Rydberg blockade on a 23-site patch of the kagome lattice, at detuning Δ = 1

23 atoms sit on a triangular grid of spacing 1 (dots are empty):
 .   .   .   .   .   .   1   .
   .   .   2   3   4   5   .
 .   .   .   6   .   7   .   8
   9  10  11  12  13  14  15
16   .  17   .  18   .   .   .
   .  19  20  21  22   .   .
 .  23   .   .   .   .   .   .
A radius of 1.9 blockades 58 pairs. No such pair may be doubly excited. In units of half the Rabi frequency, H = −Σ σˣᵢ − Δk on the allowed configurations, where k counts excited atoms and Δ = 1. Bound the lowest energy E₀.

Bounds, including those on Hψ/ψ, ⟨k⟩ and the cliques' levels, are rounded outwards (lower ones down, upper ones up). Widths come from the printed bounds.

Keeping the blockade only inside the cliques {1,5}, {2,6,11}, {3,4,7}, {8,14,15}, {9,10,16}, {12,17,21}, {13,18,22}, {19,20,23} enlarges the space, which can only lower the energy. Each clique is then a superatom whose drive grows as √size, with lowest level −(1 + √(1 + 4×3))/2 > −2.303 and −(1 + √(1 + 4×2))/2 = −2, so E₀ ≥ −7×2.303 − 2 = −18.121.

Off-diagonal elements are ≤ 0, so E₀ ≥ min Hψ/ψ for any ψ > 0 (Barta). The N(k) configurations with k excitations leave at most F(k) atoms free to be excited. Take ψ = 0.79ᵏ. Then Hψ/ψ (last column) is lowest for an excited set that leaves the most free:
k | N | such a set | its free atoms | F | −k/0.79 − k − 0.79F ≥
0 | 1 | {} | {1…23} | 23 | −18.17
1 | 23 | {1} | {2,3,6…23} | 20 | −18.07
2 | 195 | {1,8} | {2,3,6,7,9…13,16…23} | 17 | −17.97
3 | 789 | {1,8,23} | {2,3,6,7,9…13,16,17,18,21,22} | 14 | −17.86
4 | 1655 | {1,8,16,23} | {2,3,6,7,11,12,13,17,18,21,22} | 11 | −17.76
5 | 1819 | {1,2,7,8,22} | {9,10,16,17,19,20,23} | 7 | −16.86
6 | 990 | {1,2,7,8,16,23} | {17,18,21,22} | 4 | −16.76
7 | 223 | {1,2,7,8,16,17,23} | {18,22} | 2 | −17.45
8 | 13 | {1,2,7,8,16,17,18,23} | {} | 0 | −18.13
So this ψ gives E₀ ≥ −18.17. From above, ψ = 0.85ᵏ weights the rows by N×0.7225ᵏ ≈ 1, 16.6, 102, 298, 451, 358, 141, 22.9, 0.965. The unrounded weights give ⟨k⟩ ≥ 4.113, so E₀ ≤ −(1 + 2/0.85)⟨k⟩ ≤ −13.79.

Now let ψ be any function of k. Barta gives E₀ ≥ −17.29 if every ratio r(k) = ψ(k+1)/ψ(k) has F(k)r(k) ≤ 17.29 − k − k/r(k−1). Rounding each down:
  r(0) = 17.29/23 → 0.751
  r(1) = (17.29 − 1 − 1/0.751)/20 → 0.747
  r(2) = (17.29 − 2 − 2/0.747)/17 → 0.741
  r(3) = (17.29 − 3 − 3/0.741)/14 → 0.731
  r(4) = (17.29 − 4 − 4/0.731)/11 → 0.71
  r(5) = (17.29 − 5 − 5/0.71)/7 → 0.749
  r(6) = (17.29 − 6 − 6/0.749)/4 → 0.819
  r(7) = (17.29 − 7 − 7/0.819)/2 → 0.871
and finally 17.29 − 8 − 8/0.871 ≈ 0.11 ≥ 0. This is a tridiagonal eigenproblem with squared off-diagonals (k+1)F(k) = 23, 40, 51, 56, 55, 42, 28, 16. Rayleigh's upper bound replaces F(k) by its mean (k+1)N(k+1)/N(k), giving 23, 2²×195/23 ≈ 33.9, 3²×789/195 ≈ 36.4, 4²×1655/789 ≈ 33.6, 5²×1819/1655 ≈ 27.5, 6²×990/1819 ≈ 19.6, 7²×223/990 ≈ 11.0, 8²×13/223 ≈ 3.73.

Or each excited atom brings its own factor:
atoms | neighbours | factor | true occupation ≈
1, 23 | 1: {4,5} | 0.85 | 0.53
2, 22 | 2: {3,6,11} | 0.74 | 0.21
8, 16 | 8: {5,14,15} | 0.85 | 0.31
9, 15 | 9: {10,16,17} | 0.82 | 0.28
3, 21 | 3: {2,4,6,7,12} | 0.82 | 0.33
5, 19 | 5: {1,4,7,8,14} | 0.82 | 0.09
4, 20 | 4: {1,3,5,6,7,13} | 0.62 | 0.03
10, 14 | 10: {6,9,11,16,17,19} | 0.62 | 0.04
6, 18 | 6: {2,3,4,10,11,12,13} | 0.74 | 0.06
7, 17 | 7: {3,4,5,12,13,14,15} | 0.85 | 0.13
11, 13 | 11: {2,6,10,12,17,18,20} | 0.82 | 0.30
12 | 12: {3,6,7,11,13,17,18,21} | 0.62 | 0.05
Of the 5708 configurations, none is worse than the first of these three:
  {2,4,10,12,14,20,22} excited, none free: −7 − 2/0.74 − 5/0.62 ≥ −17.768
  {1,6,7,8,16,17,18,23} excited, none free: −8 − 6/0.85 − 2/0.74 ≥ −17.762
  {1,2,7,8,16,17,18,23} excited, none free: −8 − 6/0.85 − 2/0.74 ≥ −17.762
So E₀ ≥ −17.768, against −18.17 with one factor.

Barta's and Rayleigh's bounds, each optimized separately, with parameters counted after symmetry and widths relative to the 6.5227 that driving provably gains below −8:
  ψ(k), from the two tridiagonal eigenvalues (8 parameters): [−17.2827, −13.8580], 53%
  a factor per excited atom (12 parameters): [−17.7461, −14.3454], 52%
  × a function of k (19 parameters, 0.1 s): [−16.6986, −14.3591], 36%
  × a factor per free atom (30 parameters, 0.3 s): [−15.2070, −14.4764], 11%
  × pair factors at distance 2 in the blockade graph (77 parameters, 4 s): [−14.8593, −14.5064], 5.4%
  eigenvector (all 5708 configurations): [−14.5228, −14.5227]

Eigenvectors also give E₀ ≥ −13.4247 at Δ = 0.75 and −15.77 at 1.25. By concavity in Δ, the ground state's ⟨k⟩ lies between 4(14.5227 − 13.4247) = 4.392 and 4(15.77 − 14.5227) = 4.9892.